Ising asymmetric ladder, with J₁, J₂, J₃, J₄ and h

Each cell of an infinite asymmetric ladder has spins a and b, each ±1. A prime marks a spin of the previous cell. The energy is the sum over cells of w = J₁ab + J₂aa′ + J₃bb′ + J₄ba′ − h(a + b). Bound the least energy per cell, E₀, over all sequences, for (J₁, J₂, J₃, J₄, h) = (3, 1, 2, 2, 3), (2, 1, 1, 1, 2) and (1, 1, 1, 2, 2).

Write a cell (a, b) as U = ++, X = +−, Y = −+ or D = −−. A sequence is a walk v → v′ on 4 states, the last cell, and w(x) is the cost of appending x. For any function u, u(v′) − u(v) telescopes, so E₀ ≥ min [w + u(v′) − u(v)] over all steps. Any cycle's mean cost is an upper bound, and the best u reaches the minimum mean cycle.

For (3, 1, 2, 2, 3), no step is cheaper than appending U to D, so E₀ ≥ 3 − 1 − 2 − 2 − 6 = −8. Let fₖ(v) = min [w + fₖ₋₁(v′)], with f₀ = 0, be the least cost of k steps from v.

v | w(U) | w(X) | w(Y) | w(D) | f₁ | f₂ | f₃ | f₄
U | 2 | −6 | 0 | 4 | −6 | −10 | −14 | −20
X | −2 | −2 | −4 | 8 | −4 | −8 | −14 | −18
Y | −4 | −4 | −2 | 10 | −4 | −10 | −14 | −18
D | −8 | 0 | −6 | 14 | −8 | −14 | −18 | −22

Cutting the walk into free pieces of k steps gives E₀ ≥ min fₖ/k = −8, −7, −6, −11/2. Karp's algorithm finds the cycle (UXY), which gives E₀ ≤ −14/3, leaving gaps of 18%, 13%, 7.1%, 4.5%. Gaps are relative to the full range of the energy per cell, from the minimum to the maximum mean cycle, 56/3. Take u = min [fₖ + (14/3)k] over k = 0 to 4. Then no excess Δ = w + u(v′) − u(v) + 14/3 is negative:

v | u | Δ(U) | Δ(X) | Δ(Y) | Δ(D)
U | −4/3 | 20/3 | 0 | 16/3 | 16/3
X | 0 | 4/3 | 8/3 | 0 | 8
Y | −2/3 | 0 | 4/3 | 8/3 | 32/3
D | −14/3 | 0 | 28/3 | 8/3 | 56/3

Δ vanishes along Y → U → X → Y, which repeats (UXY), so E₀ = (−J₁ − J₂ − J₃ − J₄ − 2h)/3 = −14/3. No other cycle ties. A cheapest fault, …(UXY) XY (UXY)…, pays 4/3 on Y → X. Now vary h ≥ 0 alone. As E₀ is concave, certificates at the crossings and limits (not shown) prove the whole table.

a ground state | E₀ | range
(XY) | −4 | 0 ≤ h ≤ 2
(UXY) | (−8 − 2h)/3 | 2 ≤ h ≤ 5
(UX) | −1 − h | 5 ≤ h ≤ 9
(U) | 8 − 2h | h ≥ 9

For (2, 1, 1, 1, 2), no step is cheaper than appending U to D, so E₀ ≥ 2 − 1 − 1 − 1 − 4 = −5.

v | w(U) | w(X) | w(Y) | w(D) | f₁ | f₂ | f₃ | f₄
U | 1 | −3 | −1 | 3 | −3 | −6 | −9 | −12
X | −1 | −1 | −3 | 5 | −3 | −6 | −9 | −12
Y | −3 | −3 | −1 | 7 | −3 | −6 | −9 | −12
D | −5 | −1 | −3 | 9 | −5 | −8 | −11 | −14

So E₀ ≥ min fₖ/k = −5, −4, −11/3, −7/2. Karp's algorithm finds the cycle (XY), which gives E₀ ≤ −3, leaving gaps of 17%, 8.3%, 5.6%, 4.2%. Gaps are relative to the full range, 12. Take u = min [fₖ + 3k] over k = 0 to 4. Then no excess Δ = w + u(v′) − u(v) + 3 is negative:

v | u | Δ(U) | Δ(X) | Δ(Y) | Δ(D)
U | 0 | 4 | 0 | 2 | 4
X | 0 | 2 | 2 | 0 | 6
Y | 0 | 0 | 0 | 2 | 8
D | −2 | 0 | 4 | 2 | 12

Δ vanishes along Y → X → Y, which repeats (XY), so E₀ = J₄ − J₁ − J₂ − J₃ = −3. Other cycles, such as (UXY), have no excess either. In all, 4 steps on 3 states lie on such cycles. The largest eigenvalue of their adjacency matrix is the root 1.3247 of x³ − x − 1, whose logarithm, 0.281, is the residual entropy per cell. Now vary h ≥ 0 alone.

a ground state | E₀ | range
(XY) | −3 | 0 ≤ h ≤ 2
(UXY) | (−5 − 2h)/3 | 2 ≤ h ≤ 5
(U) | 5 − 2h | h ≥ 5

For (1, 1, 1, 2, 2), no step is cheaper than appending U to D, so E₀ ≥ 1 − 1 − 1 − 2 − 4 = −7.

v | w(U) | w(X) | w(Y) | w(D) | f₁ | f₂ | f₃ | f₄
U | 1 | −3 | 1 | 1 | −3 | −6 | −9 | −12
X | −1 | −1 | −1 | 3 | −1 | −6 | −9 | −12
Y | −5 | −1 | −1 | 7 | −5 | −8 | −11 | −14
D | −7 | 1 | −3 | 9 | −7 | −10 | −13 | −16

So E₀ ≥ min fₖ/k = −7, −5, −13/3, −4. Karp's algorithm finds the cycle (UD), which gives E₀ ≤ −3, leaving gaps of 33%, 17%, 11%, 8.3%. Gaps are relative to the full range, 12. Take u = min [fₖ + 3k] over k = 0 to 4. Then no excess Δ = w + u(v′) − u(v) + 3 is negative:

v | u | Δ(U) | Δ(X) | Δ(Y) | Δ(D)
U | 0 | 4 | 0 | 2 | 0
X | 0 | 2 | 2 | 0 | 2
Y | −2 | 0 | 4 | 2 | 8
D | −4 | 0 | 8 | 2 | 12

Δ vanishes along D → U → D, which repeats (UD), so E₀ = J₁ − J₂ − J₃ − J₄ = −3. Other cycles, such as (UXY), have no excess either. In all, 5 steps on 4 states lie on such cycles. The largest eigenvalue of their adjacency matrix is the root 1.3247 of x³ − x − 1, whose logarithm, 0.281, is the residual entropy per cell. Now vary h ≥ 0 alone.

a ground state | E₀ | range
(UD) | −3 | 0 ≤ h ≤ 2
(UXY) | (−5 − 2h)/3 | 2 ≤ h ≤ 5
(U) | 5 − 2h | h ≥ 5